A spin-1 Coulomb problem with Weyl spin–orbit coupling

In effective atomic units, H = ½p² + 0.2S·p − 1/r, with spin-1 matrices S. Enclose E, the lowest level with total angular momentum J = 2, in the 3D continuum.

Bounds are rounded outwards (lower ones down, upper ones up), and each ε up to which W ≥ 0 is proved is rounded down. Gaps and percentages come from the printed numbers.

Without the attraction, H₀ has the lowest band ½p² − √((0.2p_x)² + (0.2p_y)² + (0.2p_z)²). Its minimum is at |p| = 0.2, where the energy is E₀ = −0.2²/2 = −0.02.

Absorbing the coupling into a matrix gauge field costs at most (0.04 + 0.04)/2, so the diamagnetic inequality gives E ≥ −0.5 − 0.04 = −0.54. Giving 0.355p² to the attraction puts its lowest level in this sector, n = 2, at −0.125/0.71. Then the band of H₀ − 0.355p² starts at −0.2²/0.58 = −2/29. Together, E ≥ −0.2451. From above, the trial function r e^(−λr) with nℓ = 2p has ⟨H⟩ = 0.5λ² − 0.5λ, and λ = 0.5 gives E ≤ −0.125.

To prove E ≥ ε, show that H − ε has no negative eigenvalue. For a share t of the kinetic energy, write H − ε = [t(p² + λ²)/2 − 1/r] + W. The bracket is diagonal in the Sturmians, which are Coulomb functions with the common exponent λ and ⟨1/r⟩ = 1, here times i^ℓ. Its entries are tλn − 1, with n = radial nodes + ℓ + 1, so only the first few are negative. If W ≥ 0, then W ≥ WP(PWP)⁻¹PW for any projector P (Aronszajn), and with P on a few Sturmians that leaves a finite matrix. For one function φ, with w = ⟨s, Wφ⟩ on each Sturmian s, the determinant changes sign, so that one negative eigenvalue is lifted, if ⟨φ, Wφ⟩ + Σw²/(tλn − 1) < 0. Sturmians left out of a table have w = 0.

Take t = 0.69, λ = 0.6 and ε = −0.189. Then the band of H₀ − 0.345p² starts at −0.2²/0.62 = −2/31. That is at least ε + tλ²/2 = −0.0648, so W ≥ 0. For the single Sturmian φ with nℓ = 2p,
  Wφ = [0.372/r + 0.009 + 0.2S·p]φ.
The table has each operator's element between s and φ at λ = 1. By scaling, w is their sum with the weights 0.009/0.6 = 0.015 and 0.2, plus 0.372 for s = φ.
s (nℓ) | overlap | S·p | w | tλn − 1 | w²/(tλn − 1)
2p | 2 | 0 | 0.4020 | −0.172 | −0.9396
3p | −1 | 0 | −0.01500 | 0.242 | 9.3e-4
3d | 0 | −√3 | −0.3464 | 0.242 | 0.4958
The last column and ⟨φ, Wφ⟩ = 0.4020 add up to −0.041 < 0. That lifts the bracket's only negative entry, so E ≥ −0.189.

A mixture φ = Σ c·s does better, at t = 0.65, λ = 0.6 and ε = −0.177. Then the band of H₀ − 0.325p² starts at −0.2²/0.7 = −2/35. That covers ε + tλ²/2 = −0.06. With ⟨X⟩ for ⟨s, Xφ⟩ at λ = 0.6,
  w = ⟨s, Wφ⟩ = 0.21·n·c − 0.003⟨1⟩ + 0.2⟨S·p⟩.
s (nℓ) | c | ⟨1⟩ | ⟨S·p⟩ | w | tλn − 1 | w²/(tλn − 1)
2p | 6 | 20.00 | −5.196 | 1.421 | −0.22 | −9.178
3p | 0 | −10.00 | 0 | 0.03000 | 0.17 | 0.0053
3d | 3 | 15.000 | −12.442 | −0.6434 | 0.17 | 2.435
4p | 0 | 0 | 1.643 | 0.3286 | 0.56 | 0.1928
4d | 0 | −6.124 | 0 | 0.01837 | 0.56 | 6.0e-4
4f | 1 | 6.667 | −6.148 | −0.4096 | 0.56 | 0.2996
5d | 0 | 0 | 0.4472 | 0.08944 | 0.95 | 0.0084
5f | 0 | −2.357 | 0 | 0.007071 | 0.95 | 5.3e-5
Here Σ cw = 6.186 and the last column sums to −6.236. Their total is negative, so E ≥ −0.177.

Now P takes all Sturmians with n ≤ N. The upper bound is Rayleigh–Ritz's in the same shells, with its own λ, and both are checked in interval arithmetic.
N | functions | λ | t | lower | upper | gap/binding | seconds, given λ
2 | 1 | 0.6 | 0.686 | −0.188 | −0.125 | 0.40 | 0.009
3 | 3 | 0.6 | 0.658 | −0.1770 | −0.1685 | 0.055 | 0.009
4 | 6 | 0.6 | 0.654 | −0.175877 | −0.17567 | 0.0013 | 0.009
6 | 12 | 0.6 | 0.654 | −0.17583002 | −0.17582944 | 3.7e-6 | 0.009
8 | 18 | 0.6 | 0.65 | −0.1758299035 | −0.1758299022 | 8.3e-9 | 0.008
The binding energy obeys 0.1558299022 ≤ E₀ − E ≤ 0.1558299035, and relative gaps use its lower end. The earlier lower bounds fall short of the best upper one by 234% (diamagnetic inequality), 44% (shared kinetic energy), 8.5% (one-function projection) and 0.75% (mixture).

Perturbation theory from −1/8 adds −0.06 (ℓ = 2) at second order. Its total, −0.18500, is below the best lower bound by 5.9% of the binding energy.

At N = 4 and λ = 0.6, a small t leaves more Sturmians with tλn < 1, and a large t makes W ≥ 0 fail sooner:
t | 1/(tλ) | W ≥ 0 is proved up to ε = | lower
0.07 | 23.8 | −0.0342 | none found
0.2 | 8.33 | −0.0610 | none found
0.4 | 4.17 | −0.1054 | −0.1770
0.654 | 2.55 | −0.1756 | −0.175877
0.82 | 2.03 | −0.2588 | −0.2588

The best Ritz function's moments (uncertified), with the first trial's in brackets, are ⟨1/r⟩ ≈ 0.262 (0.250), ⟨r⟩ ≈ 4.72 (5.00) and ⟨S·p⟩ ≈ −0.448 (0). The weights of ℓ = 1, 2 and 3 are 0.6740, 0.2908 and 0.0352.

Other levels, bounded the same way:
sector | level | lower | upper | level − E ≥ | ≤
J = 1 | 1 | −0.53925 | −0.53924 | −0.36343 | −0.36341
J = 3 | 1 | −0.10792 | −0.10790 | 0.06790 | 0.06793

Varying a factor on the coupling:
factor | E₀ | binding at least | at most
0.3 | −0.0018 | 0.12848 | 0.12849
0.7 | −0.0098 | 0.14191 | 0.14192
1 | −0.02 | 0.15582 | 0.15583
1.4 | −0.0392 | 0.17676 | 0.17678